One electron on the bare nuclei of C₂H₉PSi (SMILES CC([SiH3])P)

The 13 nuclei of C₂H₉PSi are fixed by this idealized Z-matrix, in bohr and degrees:
C1
C2 C1 2.9
Si3 C2 3.55 C1 115
P4 C2 3.55 C1 111 Si3 120
H5 C1 2.05 C2 112 Si3 −60
H6 C1 2.05 C2 111 Si3 60
H7 C1 2.05 C2 111 Si3 180
H8 C2 2.05 C1 108 H5 180
H9 Si3 2.8 C2 112 C1 −175
H10 Si3 2.8 C2 111 C1 60
H11 Si3 2.8 C2 109 C1 −60
H12 P4 2.65 C2 98 C1 45
H13 P4 2.7 C2 98 C1 −50
One nonrelativistic electron in ℝ³ has H = −½Δ − Σ Zᵢ/rᵢ in atomic units. We enclose the deepest levels of this ion, C₂H₉PSi⁴⁹⁺.

Bounds are rounded outwards (lower ones down, upper ones up). Percentages come from the printed numbers.

Near a nucleus Z, the other 12 attract by Φ + U₁ + U₂ + …, where the multipole Uₗ has the angular mean square (Mₗrˡ)²/(2l+1), so M₁ is the field. Its 1s level should be near e = −Z²/2 − Φ. Distances are shown rounded, but all sums use them unrounded.
Si3: Φ = 6/5.45 + 6/3.55 + 15/5.66 + 1/5.88 + 1/5.85 + 1/7.26 + 1/4.60 + 3×1/2.8 + 1/7.75 + 1/6.17 ≈ 7.499, so e ≈ −105.499. The fields, 0.48 from C2, 0.47 from P4, 0.20 from C1, 0.13 from H9 and 8 more, combine to M₁ = 1.05; M₂ = 0.178 and M₃ = 0.070.
P4: Φ = 6/5.33 + 6/3.55 + 14/5.66 + 1/5.72 + 1/7.17 + 1/5.69 + 1/4.65 + 1/6.41 + 1/6.39 + 1/8.14 + 1/2.65 + 1/2.7 ≈ 7.177, so e ≈ −119.677. The fields, 0.48 from C2, 0.44 from Si3, 0.21 from C1, 0.14 from H12 and 8 more, combine to M₁ = 1.15; M₂ = 0.169 and M₃ = 0.056.

Cutting space into disjoint balls and their exterior, with Neumann conditions, lowers every level. For a nucleus alone in a ball of radius d, the slopes of hydrogen's regular s and p solutions at Zd give floors, in units of Z²: P (d = 1) has its first two levels above −0.501×225 and −0.126×225; Si (d = 1) has its first two levels above −0.501×196 and −0.127×196; C (d = 0.7) has no level under −0.522×36; H (d = 0.6) has no level under −2.557. In P4's ball the others attract by at most Σ Z/(distance − 1) ≈ 6/4.33 + 6/2.55 + 14/4.66 + 1/4.72 + 1/6.17 + 1/4.69 + 1/3.65 + 1/5.41 + 1/5.39 + 1/7.14 + 1/1.65 + 1/1.7, which rounds up to 9.4. The exterior's potential is harmonic, so it is lowest on some ball's surface. For each ball, here are that attraction, the floors under its first two levels, and the floor under the potential on its surface.
ball | others | first | second | surface
C1 | 12.4 | −31.2 | – | −21.0
C2 | 15.7 | −34.5 | – | −24.3
Si3 | 9.8 | −108.0 | −34.7 | −23.8
P4 | 9.4 | −122.2 | −37.8 | −24.4
H8 (the worst H) | 14.8 | −17.4 | – | −16.5
So at most 2 levels lie under ρ = −37.8, set by P4's second level, and the ground energy is at least −122.2, against −1250 for the united atom. The balls tried give no ρ a full hartree above the 1s levels of C, so those aren't enclosed.

With that count, Temple's lower bound lies about σ²/(−37.8 − e) under the energy of a trial function with variance σ². A plain 1s has σ² ≈ M₁²/Z² + 9M₂²/2Z⁴ + 45M₃²/Z⁶. The factor 1 + Σ Uₗ(1/(lZ²) + r/((l+1)Z)), over l ≤ L, cancels those multipoles and gains about 9M₁²/4Z⁴ + 15M₂²/2Z⁶ + 525M₃²/8Z⁸.
Si3: σ² ≈ 1.05²/196 + 0.178²/8537 + 0.070²/167323 ≈ 0.0056, and with every remainder bounded it is at most 0.0057, costing 0.0057/67.7 = 8.4×10⁻⁵. Polarizing gains 6.5×10⁻⁵ + 3.2×10⁻⁸ + 2.2×10⁻¹⁰, and leaves σ² ≤ 4.3×10⁻⁶, 6.2×10⁻⁸, 3.1×10⁻⁸ for L = 1, 2, 3.
P4: σ² ≈ 1.15²/225 + 0.169²/11250 + 0.056²/253125 ≈ 0.0059, and with every remainder bounded it is at most 0.0059, costing 0.0059/81.9 = 7.2×10⁻⁵. Polarizing gains 5.9×10⁻⁵ + 1.9×10⁻⁸ + 8.0×10⁻¹¹, and leaves σ² ≤ 2.9×10⁻⁶, 3.9×10⁻⁸, 2.5×10⁻⁸ for L = 1, 2, 3.

Lehmann's method treats the 2 functions together: if (H−λ)(H−ρ) is negative on the span of m of them, m levels lie between λ and ρ. Terms between sites are bounded by Cauchy–Schwarz. This and Ritz's upper bounds take 0.2 s of interval arithmetic. The table has each level's enclosure without polarization, its widths before rounding as L grows, and the best enclosure.
level | near | L=0 | widths at L=1, 2, 3 | best | width/Φ
1 | P4 | [−119.677379, −119.677306] | 4×10⁻⁸, 4×10⁻¹⁰, 3×10⁻¹⁰ | [−119.677364927, −119.677364926] | 1×10⁻⁸%
2 | Si3 | [−105.498990, −105.498905] | 6×10⁻⁸, 9×10⁻¹⁰, 4×10⁻¹⁰ | [−105.498970841, −105.498970839] | 3×10⁻⁸%

To more digits Si3's e is in [−105.4989060, −105.4989059], so level 2 lies between 6.48×10⁻⁵ and 6.50×10⁻⁵ below it. The balls' −122.2 was 2.1% too low.